Ising model on the compressed body-centred tetragonal lattice, with J₁, J₂, J₄, J₅, J₆ and h

The infinite compressed body-centred tetragonal lattice consists of the integer points (x, y, z) with all three coordinates even or all odd, with metric R² = 2x² + 2y² + z². Each site has a spin σ = ±1, and H = Σ J σᵢσⱼ − Σ h σᵢ, counting each pair once, with couplings labelled by symmetry class.

class | R² | example | pairs per site
1 | 4 | (0,0,0) to (0,0,2) | 1
2 | 5 | (0,0,0) to (1,1,1) | 4
4 | 12 | (0,0,0) to (2,0,2) | 4
5 | 13 | (0,0,0) to (1,1,3) | 4
6 | 16 | (0,0,0) to (2,2,0), Δz = 0 | 2

Bound the ground-state energy per site, E₀, for (J₁, J₂, J₄, J₅, J₆, h) = (6, −2, 1, 1, −1, 3), (10, 5, −1, 2, 2, 74), (−6, −5, 4, 6, 5, 8), (−8, 7, 5, 1, 1, 40), (8, 5, 1, 1, 2, 74) and (12, 2, 5, 4, 3, 86).

With spatial averages M = ⟨σ⟩ and C = ⟨σᵢσⱼ⟩, the energy per site is E = J₁C₁ + 4J₂C₂ + 4J₄C₄ + 4J₅C₅ + 2J₆C₆ − hM. An inequality that holds in every state of a small cluster can be averaged over all the cluster's symmetry images. That makes it a linear constraint on these moments in any configuration, periodic or not. Below, a, b, c, … are the values on a cluster's sites, in order, and brackets give the classes of their pairs. Each step adds a constraint that the last optimum violates, and minimizes E again. The steps were picked from a wider search, with the final certificate known.

For (6, −2, 1, 1, −1, 3), E = −3M + 6C₁ − 8C₂ + 4C₄ + 4C₅ − 2C₆. Term by term, E ≥ −27 at the moments (M, C₁, C₂, C₄, C₅, C₆) = (1, −1, 1, −1, −1, 1).
On the pair a (0,0,0), b (1,1,3) [in class 5], L₁ = ⟨(1−a)(1−b)⟩ = 1 − 2M + C₅ ≥ 0. It was −2 at the last optimum; now linear programming gives E ≥ −24 at (0, −1, 1, −1, −1, 1).
On the triangle a (0,0,0), b (1,1,1), c (0,0,2) [ac in class 1; ab, bc in 2], ⟨(a−b+c)²⟩ = 3 + 2C₁ − 4C₂ ≥ 1, as the sum is odd, so L₂ = 1 + C₁ − 2C₂ ≥ 0. It was −2; now E ≥ −16 at (0, −1, 0, −1, −1, 1).
On (0,0,−2), (2,0,0), (1,1,1) [bc in 2; ab in 4; ac in 5], (a+b+c)² ≥ 1 gives L₃ = 1 + C₂ + C₄ + C₅ ≥ 0. It was −1; now E ≥ −27/2 at (1/2, −1, 0, −1, 0, 1).
On (0,0,0), (2,0,2) [in class 4], L₄ = ⟨(1−a)(1−b)⟩ = 1 − 2M + C₄ ≥ 0. It was −1; now E ≥ −51/4 at (1/4, −1, 0, −1/2, −1/2, 1).
On (0,0,0), (0,0,2) [in class 1], L₅ = ⟨(1−a)(1−b)⟩ = 1 − 2M + C₁ ≥ 0. It was −1/2; now E ≥ −63/5 at (1/5, −3/5, 1/5, −3/5, −3/5, 1).
The certificate is E + 63/5 = (3/5)L₁ + (57/10)L₂ + (17/5)L₃ + (3/5)L₄ + (3/10)L₅ + 2(1 − C₆), in which no term is negative. From above, a search of periodic cells suggests σ = −1 only where z ≡ 0, 1 mod 5 (5-site cell). Per cell 4 of 5, 8 of 20, 16 of 20, 16 of 20 and 0 of 10 pairs are antiparallel, which matches the optimum, so E₀ = −63/5.
Relative to the ordering energy (a uniformly random configuration’s energy minus this one’s), 63/5, the gap went 114%, 90%, 27%, 7.1%, 1.2%, 0, and dropping one constraint reopens it to 3.2% (L₁), 90% (L₂), 27% (L₃), 3.2% (L₄) or 1.2% (L₅). For general couplings the multipliers are (12J₅ + h − 2J₁ − 4J₂ − 8J₄)/5 on L₁, (2J₁ − 16J₂ + 8J₄ + 8J₅ − h)/10 on L₂, (2J₁ + 4J₂ + 8J₄ + 8J₅ − h)/5 on L₃, (12J₄ + h − 2J₁ − 4J₂ − 8J₅)/5 on L₄, (8J₁ + 16J₂ − 8J₄ − 8J₅ + h)/10 on L₅ and −2J₆ on (1 − C₆). Varying h alone, the proof holds for 0 ≤ h ≤ 20. Above 20 the structure is beaten by σ = +1 everywhere, with moments (1, 1, 1, 1, 1, 1).

For (10, 5, −1, 2, 2, 74), E = −74M + 10C₁ + 20C₂ − 4C₄ + 8C₅ + 4C₆. With L₁ to L₅, E ≥ −84 at (1, 1, −1, 1, 1, −1).
On (0,0,0), (1,1,1) [in class 2], L₆ = ⟨(1−a)(1−b)⟩ = 1 − 2M + C₂ ≥ 0. It was −2; now E ≥ −46 at (0, −1, −1, 1, −1, −1).
On (2,0,0), (0,2,0), (0,0,2) [ac, bc in 4; ab in 6], (a+b−c)² ≥ 1 gives L₇ = 1 − 2C₄ + C₆ ≥ 0. It was −2; now E ≥ −83/2 at (1/4, −1/2, −1/2, 0, −1/2, −1).
On the sites of L₂, (a+b+c)² ≥ 1 gives L₈ = 1 + C₁ + 2C₂ ≥ 0. It was −1/2; now E ≥ −124/3 at (1/3, −1/3, −1/3, 0, −1/3, −1).
On (0,0,0), (2,2,0) [in class 6], L₉ = ⟨(1−a)(1−b)⟩ = 1 − 2M + C₆ ≥ 0. It was −2/3; now E ≥ −40 at (1/3, −1/3, −1/3, 1/3, −1/3, −1/3).
On a (0,0,0), b (2,2,0), c (1,1,1), d (1,1,3) [cd in 1; ac, bc in 2; ad, bd in 5; ab in 6], ⟨(a+b+c+d−1)²⟩ = 5 − 8M + 2C₁ + 4C₂ + 4C₅ + 2C₆ ≥ 1, so L₁₀ = 2 − 4M + C₁ + 2C₂ + 2C₅ + C₆ ≥ 0. It was −4/3; now E ≥ −39 at (1/2, 0, 0, 1/2, 0, 0).
The certificate is E + 39 = (13/2)L₁ + (37/4)L₅ + (37/2)L₆ + 2L₇ + (5/4)L₉ + (3/4)L₁₀. Take σ = −1 only at (0,0,0), with periods (0,2,0), (2,0,2), (2,0,−2) (4-site cell). Per cell 2 of 4, 8 of 16, 4 of 16, 8 of 16 and 4 of 8 pairs are antiparallel, which matches the optimum, so E₀ = −39.
Relative to the ordering energy, 39, the gap went 115%, 18%, 6.4%, 6.0%, 2.6%, 0, and dropping one constraint reopens it to 33% (L₁), 21% (L₅), 95% (L₆), 5.1% (L₇), 2.6% (L₉) or 2.6% (L₁₀). As M = 1/2 − (1/4)L₁ − (1/8)L₅ − (1/4)L₆ − (1/8)L₉ + (1/8)L₁₀, any configuration within ε of E₀ has 1/2 − (1/10)ε ≤ M ≤ 1/2 + (1/6)ε.

For (−6, −5, 4, 6, 5, 8), E = −8M − 6C₁ − 20C₂ + 16C₄ + 24C₅ + 10C₆. With L₁ to L₁₀, E ≥ −76 at (0, 1, 1, −1, −1, −1).
On (0,0,0), (2,2,0), (1,1,3) [ac, bc in 5; ab in 6], (a+b+c)² ≥ 1 gives L₁₁ = 1 + 2C₅ + C₆ ≥ 0. It was −2; now E ≥ −56 at (0, 1, 1, −1, −1, 1).
On (0,0,0), (1,1,1), (2,0,2) [ab, bc in 2; ac in 4], (a−b+c)² ≥ 1 gives L₁₂ = 1 − 2C₂ + C₄ ≥ 0. It was −2; now E ≥ −168/5 at (1/5, 1, 1/5, −3/5, −3/5, 1/5).
On (0,0,−2), (0,0,0), (1,1,1) [ab in 1; bc in 2; ac in 5], (a−b+c)² ≥ 1 gives L₁₃ = 1 − C₁ − C₂ + C₅ ≥ 0. It was −4/5; now E ≥ −32 at (0, 1, 0, −1, 0, −1).
On the sites of L₇, (a+b+c)² ≥ 1 gives L₁₄ = 1 + 2C₄ + C₆ ≥ 0. It was −2; now E ≥ −144/5 at (1/5, 1/5, 1/5, −3/5, −3/5, 1/5).
On the tetrahedron a (2,0,0), b (0,2,0), c (0,0,2), d (1,1,3) [cd in 2; ac, bc in 4; ad, bd in 5; ab in 6], ⟨(a+b+c+d−1)²⟩ = 5 − 8M + 2C₂ + 4C₄ + 4C₅ + 2C₆ ≥ 1, so L₁₅ = 2 − 4M + C₂ + 2C₄ + 2C₅ + C₆ ≥ 0. It was −4/5; now E ≥ −136/5 at (0, 1/5, 1/5, −3/5, −3/5, 1/5).
On a (2,0,0), b (0,2,0), c (1,1,1), d (0,0,2), e (1,1,3) [ce in 1; ac, bc, cd, de in 2; ad, bd in 4; ae, be in 5; ab in 6], ⟨(a+b−c+d+e)²⟩ = 5 − 2C₁ − 4C₂ + 4C₄ + 4C₅ + 2C₆ ≥ 1, so L₁₆ = 2 − C₁ − 2C₂ + 2C₄ + 2C₅ + C₆ ≥ 0. It was −4/5; now E ≥ −24 at (1/3, 1/9, 5/9, 1/9, −1/3, −1/3).
The certificate is E + 24 = 4L₁ + 2L₂ + 2L₁₁ + 8L₁₆. Take σ = −1 only where z ≡ 0, 1, 2 mod 6 (6-site cell). Per cell 4 of 6, 8 of 24, 16 of 24, 24 of 24 and 0 of 12 pairs are antiparallel, and the moments are (0, −1/3, 1/3, −1/3, −1, 1), so E₀ = −24.
Relative to the ordering energy, 24, the gap went 217%, 133%, 40%, 33%, 20%, 13%, 0, and dropping one constraint reopens it to 5.6% (L₁), 11% (L₁₁) or 13% (L₁₆). Dropping just L₂ costs nothing. The simpler choice of σ = −1 only where x − z ≡ 0, 2 mod 8 (4-site cell) has moments (0, 0, 1/2, 0, −1/2, 0), so the certificate's nonzero term is L₁ = 1/2, and it lies 4·(1/2) = 2 above the lower bound.

For (−8, 7, 5, 1, 1, 40), E = −40M − 8C₁ + 28C₂ + 20C₄ + 4C₅ + 2C₆. With L₁ to L₁₆, E ≥ −50 at (0, 1, −1, −1, 1, 1).
On the sites of L₁₂, (a+b+c)² ≥ 1 gives L₁₇ = 1 + 2C₂ + C₄ ≥ 0. It was −2; now E ≥ −110/3 at (1/3, 1, −1/3, −1/3, −1/3, 1).
On the tetrahedron a (1,−1,−1), b (0,0,0), c (1,1,1), d (2,0,2) [ab, bc, cd in 2; ac, bd in 4; ad in 5], ⟨(a+b+c+d−1)²⟩ = 5 − 8M + 6C₂ + 4C₄ + 2C₅ ≥ 1, so L₁₈ = 2 − 4M + 3C₂ + 2C₄ + C₅ ≥ 0. It was −4/3; now E ≥ −34 at (1/3, 1, −1/3, −1/3, 1, −1/3).
On the sites of L₁₃, (b+c−a)² ≥ 1 gives L₁₉ = 1 − C₁ + C₂ − C₅ ≥ 0. It was −4/3; now E ≥ −28 at (1/2, 1, 0, 0, 0, 0).
On a (1,1,−1), b (0,0,0), c (2,2,0), d (2,0,2), e (0,2,2) [ab, ac in 2; bd, be, cd, ce in 4; ad, ae in 5; bc, de in 6], ⟨(a+b+c+d+e−2)²⟩ = 9 − 20M + 4C₂ + 8C₄ + 4C₅ + 4C₆ ≥ 1, so L₂₀ = 2 − 5M + C₂ + 2C₄ + C₅ + C₆ ≥ 0. It was −1/2; now E ≥ −138/5 at (1/5, 1, 0, −3/5, 0, 1/5).
On the tetrahedron a (0,0,0), b (2,2,0), c (2,0,2), d (0,2,2) [ac, ad, bc, bd in 4; ab, cd in 6], ⟨(a+b+c+d−1)²⟩ = 5 − 8M + 8C₄ + 4C₆ ≥ 1, so L₂₁ = 1 − 2M + 2C₄ + C₆ ≥ 0. It was −2/5; now E ≥ −82/3 at (1/3, 1, 0, −1/3, 0, 1/3).
The certificate is E + 82/3 = (4/3)L₄ + (22/3)L₁₈ + (14/3)L₁₉ + (4/3)L₂₀ + (2/3)L₂₁ + (10/3)(1 − C₁). Take σ = −1 only where 2x + y ≡ 0, 1 mod 6 (6-site cell). Per cell 0 of 6, 12 of 24, 16 of 24, 12 of 24 and 4 of 12 pairs are antiparallel, which matches the optimum, so E₀ = −82/3.
Relative to the ordering energy, 82/3, the gap went 83%, 34%, 24%, 2.4%, 0.98%, 0, and dropping one constraint reopens it to 2.4% (L₄), 34% (L₁₈), 20% (L₁₉), 2.4% (L₂₀) or 0.98% (L₂₁). For general couplings the multipliers are (4J₄ + h − 6J₂ − 6J₅ − 8J₆)/3 on L₄, (6J₂ + 8J₄ + 6J₅ − 4J₆ − h)/6 on L₁₈, (6J₂ − 8J₄ − 18J₅ + 4J₆ + h)/6 on L₁₉, (4J₆ + h − 8J₄)/3 on L₂₀, (8J₄ + 2J₆ − h)/3 on L₂₁ and (8J₄ + 18J₅ − 6J₁ − 6J₂ − 4J₆ − h)/6 on (1 − C₁). Varying h alone, the proof holds for 36 ≤ h ≤ 42. Below 36 the structure is beaten by σ = −1 only where x − y ≡ 0 mod 4 (2-site cell), with moments (0, 1, 0, −1, 0, 1).

For (8, 5, 1, 1, 2, 74), E = −74M + 8C₁ + 20C₂ + 4C₄ + 4C₅ + 4C₆. With L₁ to L₂₁, E ≥ −182/5 at (3/5, 1/5, 1/5, 1/5, 1/5, 1/5).
On a (1,1,−1), b (0,0,0), c (2,2,0), d (1,1,1), e (2,0,2), f (0,2,2) [ad in 1; ab, ac, bd, cd, de, df in 2; be, bf, ce, cf in 4; ae, af in 5; bc, ef in 6], ⟨(a+b+c+d+e+f−3)²⟩ = 15 − 36M + 2C₁ + 12C₂ + 8C₄ + 4C₅ + 4C₆ ≥ 1, so L₂₂ = 7 − 18M + C₁ + 6C₂ + 4C₄ + 2C₅ + 2C₆ ≥ 0. It was −4/5; now E ≥ −36 at (2/3, 1/3, 1/3, 1/3, 1/3, 1/3).
The certificate is E + 36 = 3L₁ + 2L₄ + (15/2)L₅ + 17L₆ + 3L₉ + (1/2)L₂₂. Take σ = −1 only where y − 3z ≡ 0 mod 12 (6-site cell). Per cell 2 of 6, 8 of 24, 8 of 24, 8 of 24 and 4 of 12 pairs are antiparallel, which matches the optimum, so E₀ = −36.
Relative to the ordering energy, 36, the gap went 1.1%, 0, and dropping one constraint reopens it to 4.2% (L₁), 2.2% (L₄), 14% (L₅), 22% (L₆), 4.2% (L₉) or 1.1% (L₂₂). As M = 2/3 − (1/6)L₁ − (1/3)L₄ − (1/12)L₅ − (1/2)L₆ − (1/6)L₉ + (1/12)L₂₂, any configuration within ε of E₀ has 2/3 − (1/6)ε ≤ M ≤ 2/3 + (1/6)ε.

For (12, 2, 5, 4, 3, 86), E = −86M + 12C₁ + 8C₂ + 20C₄ + 16C₅ + 6C₆. With L₁ to L₂₂, E ≥ −364/9 at (1/3, −1/3, 1/9, −1/3, −1/3, 5/9).
On a (1,1,−1), b (0,0,0), c (2,2,0), d (1,1,1), e (2,0,2), f (0,2,2), g (1,1,3), add these lines, whose means follow the arrows:
  −2d − 3(a + g) − 4(b + c + e + f) → −24M
  ad + dg → 2C₁
  ab + ac + bd + cd + de + df + eg + fg → 8C₂
  2(be + bf + ce + cf) → 8C₄
  2(ae + af + bg + cg) → 8C₅
  2(bc + ef) → 4C₆
Over 2⁷ states the least sum is −10, so L₂₃ = 5 − 12M + C₁ + 4C₂ + 4C₄ + 4C₅ + 2C₆ ≥ 0. It was −4/9; now E ≥ −40 at (3/7, −1/7, 1/7, −1/7, −1/7, 3/7).
The certificate is E + 40 = 8L₁ + 8L₄ + 11L₅ + 4L₂₀ + L₂₃. Take σ = −1 only where 2x + z ≡ 0, 3 mod 7 (7-site cell). Per cell 4 of 7, 12 of 28, 16 of 28, 16 of 28 and 4 of 14 pairs are antiparallel, which matches the optimum, so E₀ = −40.
Relative to the ordering energy, 40, the gap went 1.1%, 0, and dropping one constraint reopens it to 12% (L₁), 6.7% (L₄), 15% (L₅), 1.8% (L₂₀) or 1.1% (L₂₃). The simpler choice of σ = −1 only where z ≡ 0, 1 mod 5 (5-site cell) has moments (1/5, −3/5, 1/5, −3/5, −3/5, 1), so the certificate's nonzero term is L₂₀ = 2/5, and it lies 4·(2/5) = 8/5 above the lower bound.

The searches whose results were kept took 1 s.